Proving the ground-state spin of a dimer of corner-sharing t₂g ions with eight electrons as the hopping varies

The cluster has six orbitals and eight electrons, with model parameters in eV:
- ion A: orbitals xz, yz and xy at ε = 0, with xz raised by 1; U = 3, J = 0.7
- ion B: orbitals xz, yz and xy at ε = −0.5, with xz raised by 1; U = 3, J = 0.7
Each atom has Σ εᵢnᵢ + U Σ nᵢ↑nᵢ↓, plus Kanamori's (U − 5J/2)nᵢnⱼ − 2J Sᵢ·Sⱼ + J(c†ᵢ↑c†ᵢ↓cⱼ↓cⱼ↑ + h.c.) for each pair of its orbitals. The hopping −t Σσ (c†ᵢσ cⱼσ + h.c.) has t = 0.4 for A(xz)–B(xz) and A(yz)–B(yz).

Let H(λ) be this Hamiltonian with every hopping multiplied by λ. E(S) is the finite model's lowest energy with eight electrons and total spin S. Which spin is lowest at each point of 0.4 ≤ λ ≤ 1.6?

Lower bounds are rounded down, intervals where the spin is proved are rounded inwards, and those that contain a crossing outwards. Percentages come from the printed intervals.

Values on a grid prove nothing in between, but each E is a minimum of functions linear in λ, and so is concave. It therefore lies above the chord through any two lower bounds, between their points, and below the straight line ⟨H(λ)⟩ of any one trial state, whose slope is that state's hopping energy per unit λ. The lower bounds below come from verified Cholesky factorizations (the numbers of multiplets are 105 for S = 0 and 15 for S = 2; 0.2 s in all), and the lines from the lowest state at each point, rounded upwards.

λ | E(0) ≥ | line above E(0) | E(2) ≥ | line above E(2) | other spins ≥
0.4 | 17.7561 | 17.8442 − 0.2201λ | 17.7438 | 17.8439 − 0.2498λ | 17.7571
0.7 | 17.6647 | 17.9375 − 0.3895λ | 17.6559 | 17.8838 − 0.3254λ | 17.6678
0.8 | 17.6229 | 17.9803 − 0.4465λ | 17.6226 | 17.8941 − 0.3391λ | 17.6272
1 | 17.5222 | 18.0827 − 0.5603λ | 17.5527 | 17.9106 − 0.3577λ | 17.5309
1.2 | 17.3990 | 18.2048 − 0.6714λ | 17.4799 | 17.9231 − 0.3692λ | 17.4158
1.6 | 17.0887 | 18.488 − 0.8744λ | 17.3294 | 17.9404 − 0.3817λ | 17.1386

The lines above E(0) from λ = 1.2 and 1.6 meet at λ ≈ 1.3951, at a height of 17.2681. The nearest rival chord, under the other spins, is at 17.2806 there and clears both ends too, so S = 0 on that whole interval. The points were chosen one at a time, each near the middle of a long stretch that was still open. Using every interval's chords and the lines from its two ends, they decide this much:

point added | proved | share of the range left open
0.4 and 1.6 | S = 2 on (0.4, 0.43); S = 0 on (1.47, 1.6) | 87%
1 | S = 2 on (0.4, 0.48); S = 0 on (0.96, 1.09) and (1.38, 1.6) | 64%
0.8 | S = 2 on (0.4, 0.54) and (0.79, 0.8); S = 0 on (0.81, 1.09) and (1.38, 1.6) | 46%
1.2 | S = 2 on (0.4, 0.54) and (0.79, 0.8); S = 0 on (0.81, 1.6) | 22%
0.7 | S = 2 on (0.4, 0.8004); S = 0 on (0.8052, 1.6) | 0.40%

The quintet and the singlet cross somewhere in 0.8004 ≤ λ ≤ 0.8052. At λ = 0.8 their lines' slopes are −0.3391 and −0.4465, so raising λ favours the singlet.